A particle in a convex quadrilateral

The vertices are A(2, 0), B(5, 2), C(1, 4) and D(0, 1). Bound the lowest eigenvalue λ of the continuum −∇² with hard walls.

Bounds are rounded outwards (lower ones down, upper ones up), and mean energies are rounded up. Gaps and errors come from the printed bounds.

Each side has a linear function d that vanishes on it, and a point's distance from it is d/|∇d|.

side | function | length | value at (2, 2) | length/distance
AB | d₁ = 3y + 4 − 2x | √13 | 6 | 13/6
BC | d₂ = 9 − x − 2y | 2√5 | 3 | 10/3
CD | d₃ = 3x + 1 − y | √10 | 5 | 2
DA | d₄ = x + 2y − 2 | √5 | 4 | 5/4

The area is S = 10.5, the perimeter P = 13.476, and the last column adds up to Q = 8.7500. As d₁ + d₂ + d₃ = 14, the inradius is R ≤ 14/(√13 + √5 + √10) ≤ 1.555. With j = 2.4048255… the first zero of J₀, the classical inequalities for convex regions give:

name | inequality | bound
Hersch | λ ≥ (π/2R)² | 1.020
Makai | λ ≥ (πP/4S)² | 1.016
Faber–Krahn | λ ≥ πj²/S | 1.730
Pólya–Szegő | λ ≤ j²Q/2S | 2.410
Pólya | λ ≤ (πP/2S)² | 4.065

Next, |∇ψ|² = (1/13)(2∂xψ + 3∂yψ)² + (1/13)(3∂xψ − 2∂yψ)². The longest chords in these directions are (7/8)×(2, 3) (between D and (7/4, 29/8)) and (7/6)×(3, −2) (between C and (9/2, 5/3)). On a chord t×v, the squared derivative along v costs at least π²/t², so λ ≥ π²(64/637 + 36/637) ≥ 1.549.

Barta's bound is the infimum of −∇²φ/φ for a positive φ. With φ = d₁^0.8 d₂ d₃^0.9 d₄^0.5 that ratio is

2.08/d₁² + 0.9/d₃² + 1.25/d₄² + 6.4/(d₁d₂) + 12.96/(d₁d₃) − 3.2/(d₁d₄) + 1.8/(d₂d₃) + 5/(d₂d₄) − 0.9/(d₃d₄).

Exact Bernstein coefficients on 16 triangles show it to be at least 1.29. At (1.8, 1.9), where d = (6.1, 3.4, 4.5, 3.6), it is 1.302. This bound is below Faber–Krahn's.

Crouzeix–Raviart elements prove λ₂ ≥ 4.45, so Temple's bound is mean − variance/(4.45 − mean). The trial states are d₁d₂d₃d₄ times a polynomial. The mean energy and variance below belong to the polynomial that is best for Temple, and Rayleigh's upper bound has its own.

degree | terms | mean | variance | Temple | Rayleigh | gap/Rayleigh | time
0 | 1 | 2.224 | 2.45 | 1.123 | 2.224 | 50% | 8 ms
1 | 3 | 2.0075 | 0.483 | 1.809 | 2.004 | 9.7% | 10 ms
2 | 6 | 1.9806 | 0.135 | 1.925 | 1.974 | 2.5% | 10 ms
4 | 15 | 1.996 | 0.123 | 1.945 | 1.970 | 1.3% | 20 ms
6 | 28 | 1.986 | 0.0816 | 1.952 | 1.969 | 0.86% | 30 ms
8 | 45 | 1.977 | 0.0485 | 1.957 | 1.968831 | 0.60% | 60 ms

Lehmann–Goerisch with 376 quintic finite-element functions gives 1.968749 ≤ λ ≤ 1.968751. Measured from the latter, Temple's error at degree 8 is about 150 times Rayleigh's. At A, with 119.7°, ψ grows as r^1.50, but these polynomials as r².